Choosing moments to bound the energy of a 12-site piece of the triangular lattice in the Hubbard model

The sites, with one orbital each, lie on a triangular grid:

 1   2
   3   4       5
     6   7   8   9  10
      11      12

The 18 nearest-neighbour bonds are 1–2–3–4, 6–7–8–9–10, 1–3, 2–4, 3–6, 4–6, 4–7, 5–8, 5–9, 6–11, 7–11, 8–12 and 9–12. The Hamiltonian is H = −t Σ hᵢⱼ + U Σ nᵢ↑nᵢ↓, where hᵢⱼ = Σσ (c†ᵢσ cⱼσ + h.c.) hops along a bond. Here t = −1 and U = 2, so energies are in units of |t|.

E₀ is the lowest energy of this finite lattice model with 10 electrons. Which of 10 families of constraints raise a lower bound on it most?

Bounds are rounded outwards (lower ones down, upper ones up). Unless stated otherwise, gaps and percentages come from the printed numbers.

The one-electron levels are −2.134, −1.770, −1.732, −1.448, −0.821, −0.374, 0 (twice), 0.381, 1.732, 2.737 and 3.430, so 10 free electrons close a shell below a gap of 0.447, at a total of −15.81. With the interaction, the best determinant found, which breaks spin symmetry with |n↑ − n↓| up to 0.35, gives E₀ ≤ −11.4645, and a Lanczos vector of spin 0 over 627,264 determinants gives E₀ ≤ −12.1858. Their difference, 0.7213, serves as the correlation energy.

A ground state makes the matrix ⟨A†B⟩ positive semidefinite for A, B in any list of operators, and has ⟨A†(Σnᵢ − 10)⟩ = 0, so the least ⟨H⟩ under these conditions is a lower bound. The first list has 1, cᵢσ, nᵢ, nᵢ↑nᵢ↓, cᵢ↑cᵢ↓, the spins Sᵢ and their adjoints. Averaging over spin rotations and the symmetry (5↔12) leaves 413 unknown moments, and the bound is −15.7687. No state has the optimal moments found. They make site 9 empty, single and double with probabilities p₀ = 0.000, p₁ = 1.000 and p₂ = 0.000, for which Cauchy–Schwarz limits √(⟨h₅₉⟩² + ⟨h₈₉⟩² + ⟨h₉,₁₀⟩² + ⟨h₉,₁₂⟩²) to √(8p₁)(√p₀ + √p₂) = 0.00, yet they have √(0.820² + 0.581² + 1.434² + 0.820²) = 1.93.

At site 2 the equations of motion are
  [c₂↑, H] = c₁↑ + c₃↑ + c₄↑ + 2n₂↓c₂↑,
  [n₂↓c₂↑, H] = 2n₂↓c₂↑ + (n₂↓c₁↑ − S⁻₂c₁↓ + c†₁↓c₂↑c₂↓) + (n₂↓c₃↑ − S⁻₂c₃↓ + c†₃↓c₂↑c₂↓) + (n₂↓c₄↑ − S⁻₂c₄↓ + c†₄↓c₂↑c₂↓).
They suggest some of these 10 candidates, each taken together with adjoints, spin-rotated images and i ↔ j:
- Hubbard operators: nᵢ↓cᵢ↑ on the 12 sites
- bond hops: c†ᵢσ cⱼσ′ on the 18 bonds
- bond pairs: cᵢσ cⱼσ′ on the 18 bonds
- spin-dressed electrons: Sᶻᵢcⱼ↑ + S⁻ᵢcⱼ↓ on the 18 bonds
- charge-dressed electrons: nᵢcⱼ↑ on the 18 bonds
- exchange operators: Sᵢ·Sⱼ on the 18 bonds
- assisted hops: Σσ (nᵢ,−σ − ½)c†ᵢσ cⱼσ on the 18 bonds
- distant spin dressings: Sᶻᵢcₖ↑ + S⁻ᵢcₖ↓ on the 17 pairs i, k two bonds apart
- distant pairs: cᵢσ cₖσ′ on the 17 pairs i, k two bonds apart
- three-site density matrices: ρ ⪰ 0 on the 29 connected triples

Each round tries every candidate left. The table gives the share of the remaining gap that it closes, and the best is kept. A row ends when its family is kept, and too large means over 3500 moments. Nothing tried in round 4 reaches 2%, so we stop there. Figures for sets whose bounds aren't printed use unrounded values.

candidate | round 1 | round 2 | round 3 | round 4
Hubbard operators | 82%
bond hops | 69% | 5% | 8% | too large
bond pairs | 23% | 0% | 0% | too large
spin-dressed electrons | 0% | 57%
charge-dressed electrons | 34% | 18% | 30% | too large
exchange operators | 0% | 0% | <0.1% | <0.1%
assisted hops | 30% | 0.3% | 1% | too large
distant spin dressings | 0% | 22% | 42%
distant pairs | 3% | 0% | 1% | 0%
three-site density matrices | 60% | 23% | 20% | too large

round | added | moments | largest block | seconds for the kept set | E₀ ≥ | gap/correlation energy
1 | Hubbard operators | 580 | 22 | 0.2 | −12.8154 | 87%
2 | spin-dressed electrons | 1582 | 54 | 1.7 | −12.4548 | 37%
3 | distant spin dressings | 3167 | 83 | 12 | −12.3428 | 22%

The spin-dressed electrons work together with the Hubbard operators: they raise the bound by under 0.001 in round 1, but by 0.3606 in round 2. Once the Hubbard operators are in, the gain from bond hops falls from 2.467 to 0.032. Leaving one family out of the final set multiplies its gap by 23 (Hubbard operators), 3.1 (spin-dressed electrons) and 1.71 (distant spin dressings).

Here are some uncertified moments of the optima found, beside the symmetry-averaged trial state's. Spin correlations are left out where the energy needn't fix them yet.

moment | round 1 | round 2 | round 3 | trial state
⟨n₁⟩ | 0.839 | 0.828 | 0.828 | 0.838
⟨n₂⟩ | 0.874 | 0.901 | 0.911 | 0.919
⟨n₃⟩ | 0.924 | 0.923 | 0.922 | 0.910
⟨n₄⟩ | 0.886 | 0.841 | 0.830 | 0.827
⟨n₅⟩ | 0.680 | 0.655 | 0.640 | 0.637
⟨n₆⟩ | 0.901 | 0.901 | 0.897 | 0.889
⟨n₇⟩ | 0.859 | 0.876 | 0.888 | 0.889
⟨n₁↑n₁↓⟩ | 0.059 | 0.080 | 0.084 | 0.103
⟨n₂↑n₂↓⟩ | 0.070 | 0.111 | 0.120 | 0.142
⟨n₃↑n₃↓⟩ | 0.106 | 0.138 | 0.139 | 0.145
⟨n₄↑n₄↓⟩ | 0.088 | 0.106 | 0.109 | 0.121
⟨n₅↑n₅↓⟩ | 0.037 | 0.040 | 0.040 | 0.042
⟨n₆↑n₆↓⟩ | 0.105 | 0.131 | 0.133 | 0.140
⟨n₇↑n₇↓⟩ | 0.085 | 0.122 | 0.132 | 0.144
⟨h₁₂⟩ | −1.027 | −1.068 | −1.106 | −1.196
⟨h₁₃⟩ | −0.881 | −0.860 | −0.828 | −0.784
⟨h₂₃⟩ | −0.479 | −0.419 | −0.420 | −0.377
⟨h₂₄⟩ | −0.882 | −0.931 | −0.914 | −0.909
⟨h₃₄⟩ | −0.573 | −0.550 | −0.543 | −0.553
⟨h₃₆⟩ | −1.034 | −1.158 | −1.174 | −1.232
⟨h₄₆⟩ | −0.592 | −0.568 | −0.550 | −0.546
⟨S₁·S₂⟩ | – | −0.210 | −0.227 | −0.225
⟨S₁·S₃⟩ | – | −0.138 | −0.122 | −0.090
⟨S₂·S₃⟩ | – | 0.016 | 0.015 | 0.020
⟨S₂·S₄⟩ | – | −0.127 | −0.121 | −0.102
⟨S₃·S₄⟩ | – | −0.033 | −0.028 | −0.027
⟨S₃·S₆⟩ | – | −0.220 | −0.224 | −0.233

With the multipliers checked in interval arithmetic, the families kept give −12.3428 ≤ E₀ ≤ −12.1858. For other values of U, here is the bracket with the first list and Hubbard operators, and the share of it that one more family closes. Families that would need 1800 moments or more in the original model are left out.

U | −8 | −2 | 1 | 4 | 8 | 16
E₀ ≤ | −44.905 | −21.153 | −13.787 | −10.067 | −8.139 | −6.938
E₀ ≥ | −46.458 | −21.755 | −14.010 | −11.600 | −10.716 | −10.147
bond hops | 9% | 5% | 2% | 14% | 16% | 12%
bond pairs | 0% | 0% | 0% | 0% | 0% | 0%
spin-dressed electrons | 16% | 32% | 58% | 62% | 66% | 67%
charge-dressed electrons | 55% | 37% | 22% | 23% | 32% | 42%
exchange operators | 0% | 0% | 0% | 0% | 0% | 0%
distant spin dressings | 3% | 12% | 26% | 25% | 19% | 13%
distant pairs | 0% | 0% | 0% | 0% | 0% | 0%